Bounds on the lowest ²Σ⁺ and ⁴Σ⁺ levels of BH₃⁵⁺ (line, R = 2 bohr)

Three electrons move in the continuum around fixed nuclei: H(1), B, H(2) and H(3) lie on a line in that order, with spacing R, where R = 2. In atomic units Ĥ = h₁ + h₂ + h₃ + 1/r₁₂ + 1/r₁₃ + 1/r₂₃, with h = −∇²/2 − 1/r_H(1) − 5/r_B − 1/r_H(2) − 1/r_H(3). Energies omit the nuclear repulsion, 1/2 + 2·5/2 + 1/4 + 5/4 + 1/6 ≈ 7.167. The point group is C∞v, of whose rotations about the z axis only multiples of 45° are used to sort the states. In each of the sectors ²Σ⁺ (totally symmetric) and ⁴Σ⁺, the levels are E₀ ≤ E₁ ≤ …, with each multiplet counted once. Enclose E₀.

Bounds are rounded outwards (lower ones and ρ down, upper ones up). Percentage gaps come from the printed numbers.

The simplest bound unites the centres. With the hydrogen-like g_A = −∇²/2 − 8/r_A, h = (1/8)g_H(1) + (5/8)g_B + (1/8)g_H(2) + (1/8)g_H(3), so dropping the repulsion and filling each g's shells gives at least −72 for doublets (1s² 2s) and −48 for quartets (1s 2s 2p). The states of h below −1.43 are counted by the eigenvalues above 1 of its Birman–Schwinger kernel. Expanding that in 2024 Sturmians, with a bound on the rest, shows that eigenvalue number 32 is at most 0.985, so there are only 31: 11×σ + 6×π + 3×δ + φ. Gaussian orbitals |i⟩ approximate those, and 7×σ + 3×π + δ more allow for correlation. Bounds on their residuals prove h ≥ Σ eᵢ|i⟩⟨i| − 1.43(1 − P), where P projects on all 46. These are the main ones used below, with their radius about the centre of charge, their mean inverse distance from each kind of centre (which shows where they sit) and their e:

orbital | √⟨r²⟩ | ⟨1/r_H(1)⟩ | ⟨1/r_B⟩ | ⟨1/r_H(2)⟩ | ⟨1/r_H(3)⟩ | e
1σ | 0.608 | 0.50 | 5.01 | 0.50 | 0.25 | −13.767
2σ | 1.09 | 0.45 | 1.18 | 0.73 | 0.29 | −4.541
3σ | 1.54 | 0.66 | 1.23 | 0.42 | 0.23 | −4.394
1π | 1.17 | 0.47 | 1.27 | 0.48 | 0.25 | −4.318
4σ | 1.9 | 0.33 | 0.65 | 1.21 | 0.48 | −3.170
5σ | 2.5 | 1.18 | 0.67 | 0.35 | 0.22 | −2.870
1δ | 2.0 | 0.39 | 0.61 | 0.40 | 0.24 | −2.395
1φ | 3.0 | 0.30 | 0.38 | 0.32 | 0.22 | −1.570

Without repulsion a configuration has its bare energy, the sum of its e. Bazley's projection restores part of the repulsion: by Cauchy–Schwarz, 1/r₁₂ is at least the operator that is (Q r₁₂ Q)⁻¹ on a set Q of orbital pairs and 0 elsewhere. One use of it is to split Ĥ into pairs, as half the sum of hᵢ + hⱼ + 2/rᵢⱼ. Each term is then above −16.611 (³Σ⁺) as a triplet and −22.180 (¹Σ⁺) as a singlet. That gives (3/4)(−16.611 − 22.180) ≥ −29.094 for doublets, which have on average 3/2 pairs of each kind, and (3/2)(−16.611) ≥ −24.917 for quartets, whose three pairs are all triplets. With the three projected repulsions kept together, a state with an electron outside P is only known to lie above the other two electrons' bound plus that electron's −1.43. That is a ceiling on the bounds, at −24.757 − 1.43 = −26.187 for doublets and −17.370 − 1.43 = −18.800 for quartets. With all pairs in Q, the sectors with the lowest bounds are:

sector | lowest configuration | bare | configurations | E₀ ≥
²Σ⁺ | (1σ)² 2σ | −13.767 − 13.767 − 4.541 = −32.075 | 4102 | −27.577
²Π | (1σ)² 1π | −13.767 − 13.767 − 4.318 = −31.852 | 5513 | −27.069
²Δ | (1σ)² 1δ | −13.767 − 13.767 − 2.395 = −29.929 | 3980 | ceiling
²Φ | (1σ)² 1φ | −13.767 − 13.767 − 1.570 = −29.104 | 2577 | ceiling
⁴Σ⁺ | 1σ 2σ 3σ | −13.767 − 4.541 − 4.394 = −22.702 | 1752 | −20.368
⁴Π | 1σ 2σ 1π | −13.767 − 4.541 − 4.318 = −22.626 | 2622 | −20.049
⁴Σ⁻ | 1σ (1π)² | −13.767 − 4.318 − 4.318 = −22.403 | 1188 | −19.600
⁴Δ | 1σ 2σ 1δ | −13.767 − 4.541 − 2.395 = −20.703 | 1850 | ceiling
⁴Φ | 1σ 1π 1δ | −13.767 − 4.318 − 2.395 = −20.480 | 1198 | ceiling

The next bare energies in ²Σ⁺ are (1σ)² 3σ at −31.928, (1σ)² 4σ at −30.704 and (1σ)² 5σ at −30.404. The next bare energies in ⁴Σ⁺ are 1σ 2σ 4σ at −21.478, 1σ 3σ 4σ at −21.331 and 1σ 2σ 5σ at −21.178. With Q limited to pairs of the lowest orbitals (59 s in all), the ceiling and the first two levels' bounds are:

orbitals | ²Σ⁺ ceiling | E₀ ≥ | E₁ ≥ | ⁴Σ⁺ ceiling | E₀ ≥ | E₁ ≥
2 | −26.667 | −29.632 | −28.408 | −19.592 | −21.843 | −21.333
3 | −26.615 | −28.356 | −28.056 | −19.516 | −20.686 | −20.630
5 | −26.611 | −28.352 | −28.052 | −18.889 | −20.630 | −20.512
7 | −26.598 | −28.052 | −27.879 | −18.865 | −20.490 | −19.830
12 | −26.591 | −28.037 | −27.864 | −18.861 | −20.473 | −19.666
18 | −26.578 | −28.017 | −27.847 | −18.850 | −20.461 | −19.587
31 | −26.570 | −28.005 | −27.833 | −18.845 | −20.450 | −19.575
37 | −26.502 | −27.920 | −27.746 | −18.824 | −20.414 | −19.539
46 | −26.187 | −27.577 | −27.398 | −18.800 | −20.368 | −19.502

For a normalized ψ of K symmetrized correlated Gaussians, λ = ⟨Ĥ⟩ is an upper bound and r = (Ĥ − λ)ψ is the residual. If λ < ρ ≤ E₁, then (Ĥ − E₀)(Ĥ − ρ) ≥ 0, which gives Temple's E₀ ≥ λ − ‖r‖²/(ρ − λ). Even with half its kinetic energy, h is certified to stay above −30. So with T the electrons' kinetic energy and any s > 0, Ĥ + c ≥ (T + s)/2 for c = 90 + s/2. Dividing the product by Ĥ + c discounts the residual's short wavelengths, and gives the weighted bound E₀ ≥ λ − μ(ρ + c)/(ρ − λ) for a certified μ ≥ 2⟨r|(T + s)⁻¹|r⟩. Both norms are rounded up far enough to cover the rounding of λ.

In ²Σ⁺ the bound on E₁, −27.398, is below the best λ, so Lehmann's matrix form of both bounds treats two Ritz functions together, which only needs ρ ≤ E₂. Bazley's bound on that level is −26.816. With ρ = −26.816, s = 20 and c = 100, the bounds on E₀ are:

K | λ₀ | λ₁ | unweighted bound | weighted bound | seconds
16 | −27.254 | −27.049 | −483.2 | −50.143 | 1.5
32 | −27.307 | −27.128 | −258.8 | −37.167 | 4.5
64 | −27.331 | −27.151 | −177.0 | −30.271 | 17
128 | −27.336 | −27.157 | −105.8 | −27.880 | 62
256 | −27.337 | −27.158 | −64.8 | −27.428 | 230

⁴Σ⁺ has ρ = −19.502, s = 20 and c = 100:

K | λ | ‖r‖² | μ | Temple's bound | weighted bound | seconds
4 | −20.062 | 134 | 0.252 | −259.4 | −56.287 | 0.3
8 | −20.194 | 93.1 | 0.131 | −154.8 | −35.433 | 0.8
16 | −20.276 | 64.6 | 0.0675 | −103.8 | −27.297 | 2.0
32 | −20.317 | 41.0 | 0.0251 | −70.7 | −22.797 | 5.9
64 | −20.330 | 28.5 | 0.00885 | −54.8 | −21.191 | 18
128 | −20.334 | 12.9 | 0.00242 | −35.9 | −20.569 | 61
256 | −20.3358 | 8.96 | 0.000542 | −31.1 | −20.3882 | 240

In the last row ρ − λ = 0.8338, so the weighted bound subtracts 0.000542·80.498/0.8338 ≤ 0.0524.

Here are the lower bounds together. In brackets is each one's gap to the best upper bound, relative to the ionization energy (the ion's ground energy, from a separate trial function, less this level's upper bound: −24.531 + 27.337 = 2.806 for ²Σ⁺) and the mean electron repulsion (2.068 for ⁴Σ⁺).

method | ²Σ⁺ | ⁴Σ⁺
united centres | −72 (1592%) | −48 (1338%)
bare | −32.075 (169%) | −22.702 (114%)
pairs | −29.094 (63%) | −24.917 (222%)
Bazley, 46 orbitals | −27.577 (8.6%) | −20.368 (1.6%)
Temple | −64.8 (1335%) | −31.1 (521%)
weighted | −27.428 (3.2%) | −20.3882 (2.5%)
E₀ ∈ | [−27.428, −27.337] | [−20.368, −20.3358]

⁴Σ⁺ − ²Σ⁺ is in [6.969, 7.0922], and the first row whose bound on ⁴Σ⁺ proves that order is "bare". Adding at least 7.166 for the centres puts ²Σ⁺ above −20.262, at least 2.210 above separated ground-state B³⁺ + H + H⁺ + H⁺ (at most −(5 − 5/16)² − 1/2 ≤ −22.472, by a screened 1s² trial function). Adding at least 7.166 for the centres puts ⁴Σ⁺ above −13.202, at least 0.298 above separated ground-state B⁴⁺ + H + H + H⁺ (−25/2 − 1/2 − 1/2 = −13.5). The lowest doublet is ²Σ⁺, as the same methods give ²Π ≥ −27.069 and at least −26.187 in every other sector. The lowest quartet is ⁴Σ⁺, as the same methods give ⁴Π ≥ −20.049, ⁴Σ⁻ ≥ −19.600 and at least −18.800 in every other sector. The last trial functions have these means, which are not bounds (Σ runs over the electrons or their pairs, and equivalent centres are averaged):

state | kinetic energy | r₁₂ | Σ1/rᵢⱼ | Σ1/r_H(1) | Σ1/r_B | Σ1/r_H(2) | Σ1/r_H(3)
²Σ⁺ | 23.281 | 1.35 | 4.174 | 1.300 | 10.106 | 2.068 | 0.892
⁴Σ⁺ | 16.033 | 1.84 | 2.068 | 1.713 | 6.819 | 1.821 | 0.808